Conditions for an energy difference from 2-RDM bounds: 6 electrons in 5 orbitals of the molecule [Cl][AlH][Cl] with its Cl1–Al and Al–Cl3 bonds stretched to 3.85 Å

The molecule AlCl₂H (SMILES [Cl][AlH][Cl], with its heavy atoms numbered from the left), with its Cl1–Al and Al–Cl3 bonds stretched from 2.02 to 3.85 Å. Bond lengths in Å: Al–H 1.52. We keep 6 electrons in 5 delocalized RHF/cc-pVDZ orbitals, named by their main parts, and freeze the other 42. Filled in the mean field: 1 = σ(Al–H), 2 = σ(Cl1–Al) + σ(Al–Cl3), 3 = σ(Cl1–Al) − σ(Al–Cl3). Empty: 4 = σ*(Al–H) + p(Al), 5 = σ*(Al–H) − p(Al).

H = Σ h_pq E_pq + ½ Σ (pq|rs)(E_pq E_rs − δ_qr E_ps), where E_pq = a_p†a_q + b_p†b_q, and a and b annihilate up and down electrons. Our bounds are for this finite model, defined by these rounded integrals, with h_pq = h_qp, (pq|rs) = (qp|rs) = (rs|pq) and all others zero. Repulsion integrals under 2 were replaced by their mean field. All energies are in millihartree.
h11 = −1819, h22 = −1364, h33 = −1250, h44 = −1342, h55 = −1180, h12 = 44, h14 = 3, h15 = 24, h24 = −128, h25 = −52, h45 = −68
(11|11) = 500, (11|22) = 209, (11|33) = 139, (11|44) = 225, (11|55) = 427, (22|22) = 233, (22|33) = 230, (22|44) = 237, (22|55) = 211, (33|33) = 271, (33|44) = 221, (33|55) = 145, (44|44) = 249, (44|55) = 229, (55|55) = 401
(12|12) = 31, (13|13) = 3, (14|14) = 31, (15|15) = 84, (23|23) = 118, (24|24) = 84, (25|25) = 26, (34|34) = 83, (45|45) = 35
(11|12) = −71, (11|14) = −47, (11|15) = −54, (11|24) = 89, (11|25) = 54, (11|45) = 70, (22|12) = 9, (22|14) = 10, (22|15) = −3, (22|24) = 3, (22|25) = −7, (22|45) = −9, (33|12) = 15, (33|14) = 6, (33|15) = 6, (33|24) = −58, (33|25) = −6, (33|45) = −12, (44|12) = 12, (44|14) = 16, (44|15) = −2, (44|24) = 21, (44|25) = −10, (44|45) = −12, (55|12) = −51, (55|14) = −33, (55|15) = −62, (55|24) = 86, (55|25) = 42, (55|45) = 54
(12|14) = 30, (12|15) = 34, (12|24) = −4, (12|25) = −24, (12|45) = −27, (13|23) = 12, (13|34) = −7, (14|15) = 38, (14|24) = 9, (14|25) = −23, (14|45) = −25, (15|24) = −7, (15|25) = −27, (15|45) = −26, (23|34) = −93, (23|35) = 3, (24|25) = −3, (24|45) = 2, (25|45) = 30, (34|35) = −3

Let Δ be the energy of the lowest triplet with 6 electrons less that of the lowest singlet with 6, which is a spin gap within these orbitals. The difference of two lower bounds only estimates Δ. A rigorous window takes each lower bound against the other state's upper bound, so its width is the sum of the two gaps. Which conditions narrow it? The variational 2-RDM (two-electron reduced density matrix) lower bound, or bootstrap, is a semidefinite program. Its unknowns are the one- and two-body moments (expectation values), and it minimizes ⟨H⟩ under conditions that the true state meets. The moments that it finds, the minimizer, need not be those of any state. They can be taken real, and averaged over spin rotations and the changes of orbitals' signs that leave H unchanged. For an open shell, averaging over rotations makes the program smaller but the bound weaker. We start with the sum rules ⟨N⟩ = 6, ⟨E_pq N⟩ = 6⟨E_pq⟩ and ⟨S²⟩ = 0 for the singlet, or ⟨N⟩ = 6, ⟨E_pq N⟩ = 6⟨E_pq⟩ and ⟨S²⟩ = 2 for the triplet, and with ⟨O†O⟩ ≥ 0 for every O that removes two electrons (the P condition), adds two (Q) or moves one (G). At each step we try further conditions, going on to larger ones, up to a limit, if none gains much. We shortlist them by their results, and from that list keep for both states the cheapest that narrows the window at least three quarters as much as the best. Where a cost differs between the states we give the larger.

For orbital 1, say, α1 = a1†a1, β1 = b1†b1, α1′ = 1 − α1, n1 = E11, m1 = 2 − n1, q1 = n1 − 1, S1 is its spin, and s1 and d1 project on single and double occupation. Numbers are computed in floating point unless they are called proved. Proved bounds are rounded outwards. Unproved energies and gains can be off by 1 in their last digit, as we round them so that they add up. Working uses the printed numbers, an expectation value given without working uses the unrounded moments, and a 0 may be a small number rounded.

The upper bounds come from trial states. Their main configurations are given as the number of electrons in each orbital, with their weights rounded down.
With 6 electrons, the lowest singlet eigenvector is at −5920.227, with 22200 76.7%, 22020 12.6%, 21210 5.6%, 20220 3.4%, 11211 0.41%, 02202 0.38%.
With 6 electrons, the lowest triplet eigenvector is at −5903.557, with 22110 94.8%, 21120 3.7%, 02112 0.45%, 11112 0.18%, 12111 0.14%, 21102 0.13%.
They put Δ at 16.670.

Step 1. P, Q and G leave gaps of 1.266 and 1.673. So the difference of the two lower bounds has an error of −0.407, and the window on Δ has width 2.939.

We look at the singlet. We show a few of the moments, rounded, in units of 10⁻⁴. We mostly pick ones that differ a lot from the trial state's, or that a test below depends on.
moment | meaning | trial state | minimizer
d5 | orbital 5 doubly occupied | 81 | 105
m1m2 | holes in σ(Al–H) times holes in orbital 2 | 82 | 199
m2n5 | holes in orbital 2 times electrons in orbital 5 | 132 | 246
n4n5 | electrons in orbital 4 times electrons in orbital 5 | 127 | 207
S1·S5 | spin correlation of σ(Al–H) and orbital 5 | 10 | 17
E51² | a pair from σ(Al–H) to orbital 5 | −1401 | −1647
E41E52 | electrons from σ(Al–H) to orbital 4 and from orbital 2 to orbital 5 | 1027 | 1274
Against the trial state, the minimizer changes the terms of H that move no electrons by +1.67. Among the others, it saves most on moving a pair from σ(Al–H) to orbital 5 (−2.07), then two electrons from σ(Al–H) and orbital 2 to orbitals 4 and 5 (−1.03), then a pair from orbital 2 to orbital 5 (−0.62).

To find the numbered tests, we scan thousands of simple inequalities at the minimizer, and pick a few that it breaks, favouring short ones with a large estimated gain. For contrast, we sometimes add one that it meets.

(1) The spin of σ(Al–H) can couple to orbital 5 only while that holds one electron, and S1·S5 is −¾ in a singlet and ¼ in a triplet. So S1·S5 ≤ ¼ s5.
⟨¼ s5 − S1·S5⟩ = ¼(33) − 17 = −8.75, which is impossible. The trial state gives 5.8. Mixing in 8.75/14.55 ≈ 60% of the trial state would repair it, so alone it can close at most that much of the gap.

(2) Let T = S3 + S4 + S5, the spin of orbitals 3, 4 and 5, and X = s4 − s3 − s5. If just 4 is singly occupied, X = 1 and a spin is left over, so T² ≥ ¾. Otherwise X ≤ 0. So T² ≥ ¾X.
⟨T² − ¾X⟩ = ⟨(3/2) s3 + (3/2) s5 + 2 S3·S4 + 2 S3·S5 + 2 S4·S5⟩ = (3/2)(3) + (3/2)(33) + 2(−1) + 2(1) + 2(−22) = 10, so it holds. The trial state gives 29.4.

We look at the triplet.
moment | meaning | trial state | minimizer
q3 | excess electrons in orbital 3 | 0 | 198
s3 | orbital 3 singly occupied | 10000 | 9799
m1n5 | holes in σ(Al–H) times electrons in orbital 5 | 284 | 343
S3·S5 | spin correlation of orbital 3 and orbital 5 | 7 | 56
E51² | a pair from σ(Al–H) to orbital 5 | −1358 | −1530
Against the trial state, the minimizer changes the terms of H that move no electrons by +2.44. Among the others, it saves most on moving a pair from σ(Al–H) to orbital 5 (−1.44), then an electron from σ(Al–H) to orbital 5 (−1.03), then two electrons from orbitals 2 and 4 to orbital 5 (−0.97).

Erdahl's T1 condition is ⟨O†O + OO†⟩ ≥ 0 for any sum O of products of three annihilators. The three-body terms cancel.
(3) This tests the amplitude for moving an electron from orbital 2 to orbital 4 with the T1 operators u = a1a2a5 and v = a1a4a5, writing (u,v) for ⟨u†v + vu†⟩.
(u,u) = ⟨α1α2α5 + α1′α2′α5′⟩ = ⟨½ n5 + ¼ m1m2 − ¼ m1n5 − ¼ m2n5 + ⅓ S1·S2 + ⅓ S1·S5 + ⅓ S2·S5⟩ = ½(258) + ¼(85) − ¼(343) − ¼(200) + ⅓(−3) + ⅓(9) + ⅓(−9) = 13.5
(v,v) = ⟨α1α4α5 + α1′α4′α5′⟩ = ⟨¼ m1 + ¼ n5 − ¼ m1q4 − ¼ m1n5 + ¼ q4n5 + ⅓ S1·S4 + ⅓ S1·S5 + ⅓ S4·S5⟩ = ¼(202) + ¼(258) − ¼(32) − ¼(343) + ¼(11) + ⅓(−7) + ⅓(9) + ⅓(−10) ≈ 21.3
(u,v) = ⟨−a4†a2α1′ + a4†a2α5⟩ = ⟨−⅙ E42m1 + ⅙ E42n5 − ⅙ E41E12 − ⅙ E52E45⟩ = −⅙(−7) + ⅙(−108) − ⅙(30) − ⅙(64) = −32.5
For O = u + v, (O,O) = 13.5 + 21.3 + 2(−32.5) ≈ −30, which is impossible. The trial state gives 2.8.

(4) An odd number of electrons in orbital 3 leaves a net spin. With Y = q3 and T = S3 − 2 S5, Y + 2Tz is odd, so its square is at least 1, and averaging over rotations gives 3Y² + 4T² ≥ 3.
⟨Y²⟩ = ⟨1 − s3⟩ = 10000 − 9799 = 201
⟨T²⟩ = ⟨¾ s3 + 3 s5 − 4 S3·S5⟩ = ¾(9799) + 3(14) − 4(56) ≈ 7167
⟨3Y² + 4T² − 3⟩ = 3(201) + 4(7167) − 30000 = −729, which is impossible. The trial state gives 333.

T2 is like T1, but for products of a creator followed by two annihilators. T2′ extends T2 by letting each of its two squares add its own single annihilators, on any of the same orbitals, to O. Braces limit O to some orbitals. Three sets in braces give the orbitals for each of O's three factors. Doublet or quartet limits O to that spin. We can ask that a few orbitals have a positive reduced density matrix, with only the electron numbers and spins that the other orbitals can complete. Its higher moments are new unknowns, shared with any other condition on those orbitals.
A condition's cost is its number of Lagrange multipliers: one for an equation or inequality, and r(r + 1)/2 for each spin block with r rows, which makes 1000 for P, Q and G. Its gain is the rise in the bound when we add it and solve again.
To search for good orbitals for a type of condition, we estimate the gains of many choices for one state, solve with up to three of the most promising, and list the best for that state. Other candidates may just take the orbitals of a numbered test. In all we solve with 26 conditions, and list 14. From a long list like this one we also drop some at random, but never the best of all for that state.
condition | cost | singlet's gain | triplet's gain | error | width
(1) alone | 1 | 0.173 | 0.058 | −0.522 | 2.708
doublet T2 on {5}†{3}{5} | 3 | 0.000 | 0.123 | −0.284 | 2.816
(3) with any coefficients | 3 | 0.000 | 0.226 | −0.181 | 2.713
density matrix of {3,5} | 15 | 0.001 | 0.131 | −0.277 | 2.807
T1 on {3}{5}{1,2,5} | 18 | 0.000 | 0.170 | −0.237 | 2.769
(1) for every choice of orbitals | 20 | 0.174 | 0.204 | −0.377 | 2.561
(4) for every choice of orbitals | 20 | 0.000 | 0.100 | −0.307 | 2.839
quartet T2 on {5}†{1,4,5}{2,4,5} | 21 | 0.066 | 0.037 | −0.436 | 2.836
(2) for every choice of orbitals | 30 | 0.000 | 0.000 | −0.407 | 2.939
T1 on {1,3,5} | 37 | 0.000 | 0.064 | −0.343 | 2.875
doublet T2 on {1,4,5}†{5}{1,4} | 78 | 0.347 | 0.150 | −0.604 | 2.442
T2′ on {3,5} | 81 | 0.000 | 0.123 | −0.284 | 2.816
doublet T2 on {1,4,5}†{5}{1,3,4} | 171 | 0.347 | 0.278 | −0.476 | 2.314
T2 on {1,5}†{5}{1,2,3,4} | 172 | 0.259 | 0.320 | −0.346 | 2.360
We keep doublet T2 on {1,4,5}†{5}{1,4}, and the gaps become 0.919 and 1.523. The window is narrower, but the two errors cancel less well than before.

Step 2. The triplet has the larger gap.
moment | meaning | trial state | minimizer
q3 | excess electrons in orbital 3 | 0 | 170
s3 | orbital 3 singly occupied | 10000 | 9828
m1n5 | holes in σ(Al–H) times electrons in orbital 5 | 284 | 347
S3·S5 | spin correlation of orbital 3 and orbital 5 | 7 | 57
E51² | a pair from σ(Al–H) to orbital 5 | −1358 | −1520

The negative eigenvalues of the whole T1 matrix, over spin orbitals, add up to −551 in those units, with most weight on products of the orbitals 135 (18%), 145 (13%), 125 (13%) and 235 (12%). Those of T2 add up to −1767, led by 5†35 (8%), 3†15 (6%), 5†15 (5%) and 1†13 (5%).

(5) This tests the spins and occupations of orbitals 1, 3 and 5 with the T2 operators u = a3†a1a5 and v = b3†a1b5.
(u,u) = ⟨α1α3′α5 + α1′α3α5′⟩ = ⟨¼ m1 + ¼ n5 + ¼ m1q3 − ¼ m1n5 − ¼ q3n5 − ⅓ S1·S3 + ⅓ S1·S5 − ⅓ S3·S5⟩ = ¼(196) + ¼(258) + ¼(25) − ¼(347) − ¼(25) − ⅓(40) + ⅓(3) − ⅓(57) ≈ −4.6, which is already impossible
(v,v) = ⟨α1β3′β5 + α1′β3β5′⟩ = ⟨¼ m1 + ¼ n5 + ¼ m1q3 − ¼ m1n5 − ¼ q3n5 + ⅓ S1·S3 − ⅓ S1·S5 − ⅓ S3·S5⟩ = ¼(196) + ¼(258) + ¼(25) − ¼(347) − ¼(25) + ⅓(40) − ⅓(3) − ⅓(57) ≈ 20.1
(u,v) = ⟨a3†b5†b3a5⟩ = ⟨−⅔ S3·S5⟩ = −⅔(57) = −38
For O = u + v, (O,O) = −4.6 + 20.1 + 2(−38) = −60.5, which is impossible. The trial state gives 42. So alone it can close at most 60.5/102.5 ≈ 59% of the gap.

(6) W = 2 S2·S5 − 3 S3·S5 vanishes unless orbital 5 has an unpaired electron. If only orbital 2 has one too, W ≥ −3/2, and if only 3 has, W ≥ −¾. If both have, W is −¼ in the quartet and ¼ ± ½√19 in the doublets. So, rounding down, W ≥ −2 s5.
⟨2 s5 + 2 S2·S5 − 3 S3·S5⟩ = 2(23) + 2(−14) − 3(57) = −153, which is impossible. The trial state gives 40.

We solve with 11 conditions, and list 8.
condition | cost | singlet's gain | triplet's gain | error | width
(5) alone | 1 | 0.000 | 0.055 | −0.549 | 2.387
T2 on {3}†{1}{5} | 4 | 0.000 | 0.064 | −0.540 | 2.378
T2′ on {5}†{3}{5} | 22 | 0.000 | 0.127 | −0.477 | 2.315
T1 on {5}{1,2,4}{1,2,4} | 51 | 0.246 | 0.528 | −0.322 | 1.668
(6) for every choice of orbitals | 60 | 0.003 | 0.124 | −0.483 | 2.315
density matrix of {2,3,5} | 91 | 0.004 | 0.221 | −0.387 | 2.217
doublet T2 on {2,3,4}†{5}{1,2,4} | 171 | 0.000 | 0.219 | −0.385 | 2.223
T2′ on {2,4,5}†{5}{2,4} | 192 | 0.087 | 0.036 | −0.655 | 2.319
We keep T1 on {5}{1,2,4}{1,2,4}, and the gaps become 0.673 and 0.995.

Step 3. The triplet has the larger gap.
moment | meaning | trial state | minimizer
q3 | excess electrons in orbital 3 | 0 | 118
s3 | orbital 3 singly occupied | 10000 | 9859
S1·S3 | spin correlation of σ(Al–H) and orbital 3 | 5 | 40
S3·S5 | spin correlation of orbital 3 and orbital 5 | 7 | 57
E51² | a pair from σ(Al–H) to orbital 5 | −1358 | −1512

(7) This tests the spins and occupations of orbitals 1, 3 and 5 with the T1 operators u = a1b3a5, v = a1a3b5 and w = b1a3a5.
(u,u) = ⟨α1β3α5 + α1′β3′α5′⟩ = ⟨¼ m1 + ¼ n5 − ¼ m1q3 − ¼ m1n5 + ¼ q3n5 − ⅓ S1·S3 + ⅓ S1·S5 − ⅓ S3·S5⟩ = −6, which is already impossible
(v,v) = ⟨α1α3β5 + α1′α3′β5′⟩ = ⟨¼ m1 + ¼ n5 − ¼ m1q3 − ¼ m1n5 + ¼ q3n5 + ⅓ S1·S3 − ⅓ S1·S5 − ⅓ S3·S5⟩ = 17
(w,w) = ⟨β1α3α5 + β1′α3′α5′⟩ = ⟨¼ m1 + ¼ n5 − ¼ m1q3 − ¼ m1n5 + ¼ q3n5 − ⅓ S1·S3 − ⅓ S1·S5 + ⅓ S3·S5⟩ = 29
(u,v) = ⟨−a3†b5†b3a5⟩ = ⟨⅔ S3·S5⟩ = 38
(u,w) = ⟨−a1†b3†b1a3⟩ = ⟨⅔ S1·S3⟩ = 27
(v,w) = ⟨−a1†b5†b1a5⟩ = ⟨⅔ S1·S5⟩ = 3
For O = 2u − v − w, (O,O) = 4(−6) + 17 + 29 − 4(38) − 4(27) + 2(3) = −232, which is impossible. The trial state gives 132.

(8) The spin of orbital 3 can couple to σ(Al–H) only while that holds one electron. So S1·S3 ≤ ¼ s1.
⟨¼ s1 − S1·S3⟩ = ¼(42) − 40 = −29.5, which is impossible. The trial state gives 8. So alone it can close at most 29.5/37.5 ≈ 79% of the gap.

We solve with 20 conditions, and list 11.
condition | cost | singlet's gain | triplet's gain | error | width
(8) alone | 1 | 0.000 | 0.056 | −0.266 | 1.612
(7) with any coefficients | 6 | 0.000 | 0.083 | −0.239 | 1.585
density matrix of {1,3} | 15 | 0.001 | 0.056 | −0.267 | 1.611
T1 on {3}{5}{1,2,4} | 27 | 0.000 | 0.242 | −0.080 | 1.426
T1 on {1,3,5} | 37 | 0.000 | 0.089 | −0.233 | 1.579
T2′ on {5}†{3}{4,5} | 58 | 0.000 | 0.090 | −0.232 | 1.578
density matrix of {1,4,5} | 91 | 0.181 | 0.227 | −0.276 | 1.260
density matrix of {1,3,5} | 91 | 0.001 | 0.187 | −0.136 | 1.480
T1 on {1,2,4,5} | 220 | 0.199 | 0.355 | −0.166 | 1.114
T2′ on {1,2,5}†{3}{1,2,5} | 396 | 0.000 | 0.195 | −0.127 | 1.473
T1 on {1,5}{2,4,5}{1,2,3,5} | 423 | 0.093 | 0.513 | +0.098 | 1.062
We keep T1 on {1,2,4,5}, and the gaps become 0.474 and 0.640.

Step 4. The triplet has the larger gap.
moment | meaning | trial state | minimizer
d5 | orbital 5 doubly occupied | 96 | 106
q3 | excess electrons in orbital 3 | 0 | 99
s3 | orbital 3 singly occupied | 10000 | 9863
S3·S5 | spin correlation of orbital 3 and orbital 5 | 7 | 59
E51² | a pair from σ(Al–H) to orbital 5 | −1358 | −1440

(9) W = S4·S5 − 2 S3·S5 vanishes unless orbital 5 has an unpaired electron. If only orbital 4 has one too, W ≥ −¾, and if only 3 has, W ≥ −½. If both have, W is −¼ in the quartet and ¼ ± ½√7 in the doublets. So, rounding down, W ≥ −(9/8) s5.
⟨(9/8) s5 + S4·S5 − 2 S3·S5⟩ = (9/8)(30) + (−4) − 2(59) ≈ −88, which is impossible. The trial state gives 22.6. So alone it can close at most 88/110.6 ≈ 80% of the gap.

(10) This tests the spins and occupations of orbitals 1, 3 and 5 with the T1 operators u = a1a3b5 and v = a1b3a5.
(u,u) = ⟨α1α3β5 + α1′α3′β5′⟩ = ⟨¼ m1 + ¼ n5 − ¼ m1q3 − ¼ m1n5 + ¼ q3n5 + ⅓ S1·S3 − ⅓ S1·S5 − ⅓ S3·S5⟩ = ¼(183) + ¼(242) − ¼(15) − ¼(308) + ¼(0) + ⅓(39) − ⅓(5) − ⅓(59) ≈ 17.2
(v,v) = ⟨α1β3α5 + α1′β3′α5′⟩ = ⟨¼ m1 + ¼ n5 − ¼ m1q3 − ¼ m1n5 + ¼ q3n5 − ⅓ S1·S3 + ⅓ S1·S5 − ⅓ S3·S5⟩ = ¼(183) + ¼(242) − ¼(15) − ¼(308) + ¼(0) − ⅓(39) + ⅓(5) − ⅓(59) = −5.5, which is already impossible
(u,v) = ⟨−a3†b5†b3a5⟩ = ⟨⅔ S3·S5⟩ = ⅔(59) ≈ 39
For O = u − v, (O,O) = 17.2 + (−5.5) − 2(39) ≈ −66, which is impossible. The trial state gives 42.

condition | cost | singlet's gain | triplet's gain | error | width
(9) alone | 1 | 0.000 | 0.109 | −0.057 | 1.005
doublet T2 on {4,5}†{3}{5} | 10 | 0.000 | 0.120 | −0.046 | 0.994
T1 on {1,3,5} | 37 | 0.000 | 0.140 | −0.026 | 0.974
T2′ on {4,5}†{3}{5} | 58 | 0.000 | 0.120 | −0.046 | 0.994
(9) for every choice of orbitals | 60 | 0.007 | 0.164 | −0.009 | 0.943
quartet T2 on {4,5}†{1,4,5}{2,4,5} | 78 | 0.064 | 0.023 | −0.207 | 1.027
quartet T2 on {1,4,5}†{1,4,5}{2,4,5} | 171 | 0.227 | 0.065 | −0.328 | 0.822
density matrices of {1,3,5}, {2,3,5} and {3,4,5} | 273 | 0.018 | 0.272 | +0.088 | 0.824
We keep quartet T2 on {1,4,5}†{1,4,5}{2,4,5}, and the gaps become 0.247 and 0.575. The window is narrower, but the two errors cancel less well than before.

Step 5. The triplet has the larger gap.
moment | meaning | trial state | minimizer
d5 | orbital 5 doubly occupied | 96 | 104
q3 | excess electrons in orbital 3 | 0 | 113
s3 | orbital 3 singly occupied | 10000 | 9858
S3·S5 | spin correlation of orbital 3 and orbital 5 | 7 | 60
E51² | a pair from σ(Al–H) to orbital 5 | −1358 | −1429

(11) The spin of orbital 3 can couple to orbital 5 only while that holds one electron. So S3·S5 ≤ ¼ s5.
⟨¼ s5 − S3·S5⟩ = ¼(35) − 60 ≈ −51, which is impossible. The trial state gives 2.1.

(12) An odd number of electrons in orbital 3 leaves a net spin. With Y = q3 and T = 2 S1 − S3 + 2 S5, Y + 2Tz is odd, so 3Y² + 4T² ≥ 3.
⟨Y²⟩ = ⟨1 − s3⟩ = 10000 − 9858 = 142
⟨T²⟩ = ⟨3 s1 + ¾ s3 + 3 s5 − 4 S1·S3 + 8 S1·S5 − 4 S3·S5⟩ = 3(54) + ¾(9858) + 3(35) − 4(41) + 8(6) − 4(60) = 7304.5
⟨3Y² + 4T² − 3⟩ = 3(142) + 4(7304.5) − 30000 = −356, which is impossible. The trial state gives 1062. So alone it can close at most 356/1418 ≈ 25% of the gap.

We solve with 11 conditions, and list 8.
condition | cost | singlet's gain | triplet's gain | error | width
(11) alone | 1 | 0.000 | 0.119 | −0.209 | 0.703
(12) alone | 1 | 0.000 | 0.040 | −0.288 | 0.782
doublet T2 on {5}†{3}{5} | 3 | 0.000 | 0.107 | −0.221 | 0.715
density matrix of {3,5} | 15 | 0.003 | 0.119 | −0.212 | 0.700
density matrix of {1,3,5} | 91 | 0.006 | 0.214 | −0.120 | 0.602
density matrices of {1,3,5}, {2,3,5} and {3,4,5} | 273 | 0.015 | 0.262 | −0.081 | 0.545
quartet T2 on {1,2,4,5} | 300 | 0.081 | 0.018 | −0.391 | 0.723
density matrix of {1,2,4,5} | 475 | 0.241 | 0.547 | −0.022 | 0.034
We keep the density matrix of {1,2,4,5}, and the gaps become 0.006 and 0.028.

For comparison, P, Q and G would leave 0.368 and 0.343 with all of T1 at a cost of 875, or 0.005 and 0.008 with all of T2′ at a cost of 10455.

For the member of the multiplet with Sz = S, which S₊ annihilates, instead of the average over rotations, P, Q and G alone would cost 2795 and leave an energy gap of 0.055 for the triplet.

For the conditions that we kept, the Lagrange multipliers write H as a constant plus terms with nonnegative expectation values (a sum-of-squares certificate, too long to print). Rounding them and the trial states, checking in exact arithmetic and rounding the result outwards proves −5920.234 ≤ E(singlet) ≤ −5920.226 and −5903.586 ≤ E(triplet) ≤ −5903.557.
So 16.640 ≤ Δ ≤ 16.677.